A one-dimensional mixture of one Bose gas and four Fermi gases with contact repulsion

Spinless particles fill an infinite line, with ħ = 1, total density 1 and pair potentials λc δ(x − x′). We bound the ground-state energy per particle, E, at λ = 0.05, 0.1, 0.5 and 5.

Species | Density | Mass | c with A | c with B | c with C | c with D | c with E
A (boson) | 0.2 | 1 | 5 | 1 | 1 | 0 | 5
B (fermion) | 0.4 | 0.5 | 1 | – | 1 | 3 | 0
C (fermion) | 0.1 | 1.25 | 1 | 1 | – | 2 | 2
D (fermion) | 0.1 | 2 | 0 | 3 | 2 | – | 4
E (fermion) | 0.2 | 0.5 | 5 | 0 | 2 | 4 | –

Bounds on E and e(γ) are rounded outwards (lower ones down, upper ones up). Gaps come from the printed numbers.

A Lieb–Liniger gas of density n, inverse mass μ and coupling g has the energy density μn³e(γ)/2, with γ = g/(μn). Here e rises from γ at weak coupling to π²/3, and is enclosed from its integral equation, at the unrounded γ. The lowest state of any symmetry is bosonic, so this is a lower bound for any set of species that share μ and g. Split H into such pieces, where the μ's of those that hold a species add to at most its 1/mass, and the g's of those that hold a pair to at most its λc. The pieces' energies add to a lower bound. Like fermions never meet, so their coupling counts as ∞.

λ | Piece | n | μ | g | γ | e(γ) ≥ | Energy
0.05 | ABC | 0.7 | 0.022 | 0.05 | 3.25 | 1.4148 | 0.00534
0.05 | CDE | 0.4 | 0.094 | 0.1 | 2.66 | 1.2585 | 0.00379
0.05 | AE | 0.4 | 0.22 | 0.2 | 2.27 | 1.1412 | 0.00803
0.05 | BD | 0.5 | 0.027 | 0.15 | 11.1 | 2.3836 | 0.00402
0.05 | DE | 0.3 | 0.055 | 0.1 | 6.06 | 1.9267 | 0.00143
0.05 | B | 0.4 | 1.951 | ∞ | ∞ | 3.2898 | 0.20539
0.05 | C | 0.1 | 0.684 | ∞ | ∞ | 3.2898 | 0.00113
0.05 | D | 0.1 | 0.324 | ∞ | ∞ | 3.2898 | 0.00053
0.05 | E | 0.2 | 1.631 | ∞ | ∞ | 3.2898 | 0.02146
So E ≥ 0.2511. Unused coupling: AE 0.05.
0.1 | ABC | 0.7 | 0.044 | 0.1 | 3.25 | 1.414 | 0.0107
0.1 | CDE | 0.4 | 0.19 | 0.2 | 2.63 | 1.250 | 0.0076
0.1 | AE | 0.4 | 0.43 | 0.4 | 2.33 | 1.158 | 0.0159
0.1 | BD | 0.5 | 0.053 | 0.3 | 11.3 | 2.396 | 0.0079
0.1 | DE | 0.3 | 0.11 | 0.2 | 6.06 | 1.926 | 0.0029
0.1 | B | 0.4 | 1.903 | ∞ | ∞ | 3.289 | 0.2003
0.1 | C | 0.1 | 0.566 | ∞ | ∞ | 3.289 | 0.0009
0.1 | D | 0.1 | 0.147 | ∞ | ∞ | 3.289 | 0.0002
0.1 | E | 0.2 | 1.27 | ∞ | ∞ | 3.289 | 0.0167
So E ≥ 0.263. Unused coupling: AE 0.1.
0.5 | ABC | 0.7 | 0.0059 | 0.017 | 4.12 | 1.607 | 0.0016
0.5 | ACE | 0.5 | 0.29 | 0.483 | 3.33 | 1.435 | 0.0260
0.5 | BCD | 0.6 | 0.12 | 0.483 | 6.71 | 2.008 | 0.0260
0.5 | CDE | 0.4 | 0.19 | 0.517 | 6.80 | 2.019 | 0.0123
0.5 | AB | 0.6 | 0.12 | 0.483 | 6.71 | 2.008 | 0.0260
0.5 | AE | 0.4 | 0.583 | 1.517 | 6.51 | 1.983 | 0.0370
0.5 | BD | 0.5 | 0.12 | 1.017 | 17.0 | 2.639 | 0.0198
0.5 | DE | 0.3 | 0.07 | 1.483 | 70.6 | 3.111 | 0.0029
0.5 | B | 0.4 | 1.6341 | ∞ | ∞ | 3.289 | 0.1720
0.5 | C | 0.1 | 0.1941 | ∞ | ∞ | 3.289 | 0.0003
0.5 | E | 0.2 | 0.867 | ∞ | ∞ | 3.289 | 0.0114
So E ≥ 0.335. Unused coupling: AE 0.5.
5 | ABC | 0.7 | 0.8 | 5 | 8.93 | 2.228 | 0.3057
5 | AE | 0.4 | 0.2 | 20 | 250 | 3.237 | 0.0207
5 | BD | 0.5 | 0.5 | 15 | 60.0 | 3.081 | 0.0963
5 | B | 0.4 | 0.7 | ∞ | ∞ | 3.289 | 0.0737
5 | E | 0.2 | 1.8 | ∞ | ∞ | 3.289 | 0.0237
So E ≥ 0.520. Unused coupling: AE 5, CD 10, CE 10, DE 20.

From above, a group of species shares one Lieb–Liniger wavefunction, with μ averaged over its particles and g over its pairs. Groups that overlap are independent, and add the mean field λc n n′ for each two of their species. Separate domains divide the line; n is then the density inside one, and its energy is weighted by its share.

λ | Group | Domain (share) | n | μ | g | γ | e(γ) ≤ | Energy
0.05 | A | 1 (1) | 0.2 | 1 | 0.25 | 1.25 | 0.7559 | 0.00302
0.05 | B | 1 (1) | 0.4 | 2 | ∞ | ∞ | 3.290 | 0.21056
0.05 | C | 1 (1) | 0.1 | 0.8 | ∞ | ∞ | 3.290 | 0.00132
0.05 | D | 1 (1) | 0.1 | 0.5 | ∞ | ∞ | 3.290 | 0.00082
0.05 | E | 1 (1) | 0.2 | 2 | ∞ | ∞ | 3.290 | 0.02632
Mean field adds 0.03000, so E ≤ 0.2721.
0.1 | A | 1 (1) | 0.2 | 1 | 0.5 | 2.50 | 1.212 | 0.0048
0.1 | B | 1 (1) | 0.4 | 2 | ∞ | ∞ | 3.290 | 0.2106
0.1 | C | 1 (1) | 0.1 | 0.8 | ∞ | ∞ | 3.290 | 0.0013
0.1 | D | 1 (1) | 0.1 | 0.5 | ∞ | ∞ | 3.290 | 0.0008
0.1 | E | 1 (1) | 0.2 | 2 | ∞ | ∞ | 3.290 | 0.0263
Mean field adds 0.0600, so E ≤ 0.304.
0.5 | A | 1 (1) | 0.2 | 1 | 2.5 | 12.5 | 2.462 | 0.0098
0.5 | B | 1 (1) | 0.4 | 2 | ∞ | ∞ | 3.290 | 0.2106
0.5 | CD | 1 (1) | 0.2 | 0.65 | ∞ | ∞ | 3.290 | 0.0086
0.5 | E | 1 (1) | 0.2 | 2 | ∞ | ∞ | 3.290 | 0.0263
Mean field adds 0.2900, so E ≤ 0.546.
5 | A | 1 (0.24) | 5/6 | 1 | 25 | 30.0 | 2.894 | 0.2010
5 | D | 1 (0.24) | 5/12 | 0.5 | ∞ | ∞ | 3.290 | 0.0143
5 | B | 2 (0.65) | 8/13 | 2 | ∞ | ∞ | 3.290 | 0.4984
5 | E | 2 (0.65) | 4/13 | 2 | ∞ | ∞ | 3.290 | 0.0623
5 | C | 3 (0.11) | 10/11 | 0.8 | ∞ | ∞ | 3.290 | 0.1088
So E ≤ 0.885.

Method | λ = 0.05 | λ = 0.1 | λ = 0.5 | λ = 5
E ≥, pieces of one species (0.04 s per λ) | 0.2420 | 0.243 | 0.248 | 0.251
E ≥, pieces of up to two species (0.1 s) | 0.2493 | 0.259 | 0.321 | 0.458
E ≥, pieces of up to three species (0.2 s) | 0.2511 | 0.263 | 0.335 | 0.520
E ≥, pieces of up to four species (0.2 s) | 0.2511 | 0.263 | 0.335 | 0.520
E ≥, pieces of up to five species (0.2 s) | 0.2511 | 0.263 | 0.335 | 0.520
E ≤, all independent | 0.2721 | 0.304 | 0.549 | 3.252
E ≤, one group | 2.5168 | 2.517 | 2.517 | 2.517
E ≤, all apart | 1.5417 | 1.631 | 1.928 | 2.292
E ≤, best grouping | 0.2721 | 0.304 | 0.546 | 0.885
best gap/upper bound | 7.7% | 13% | 39% | 41%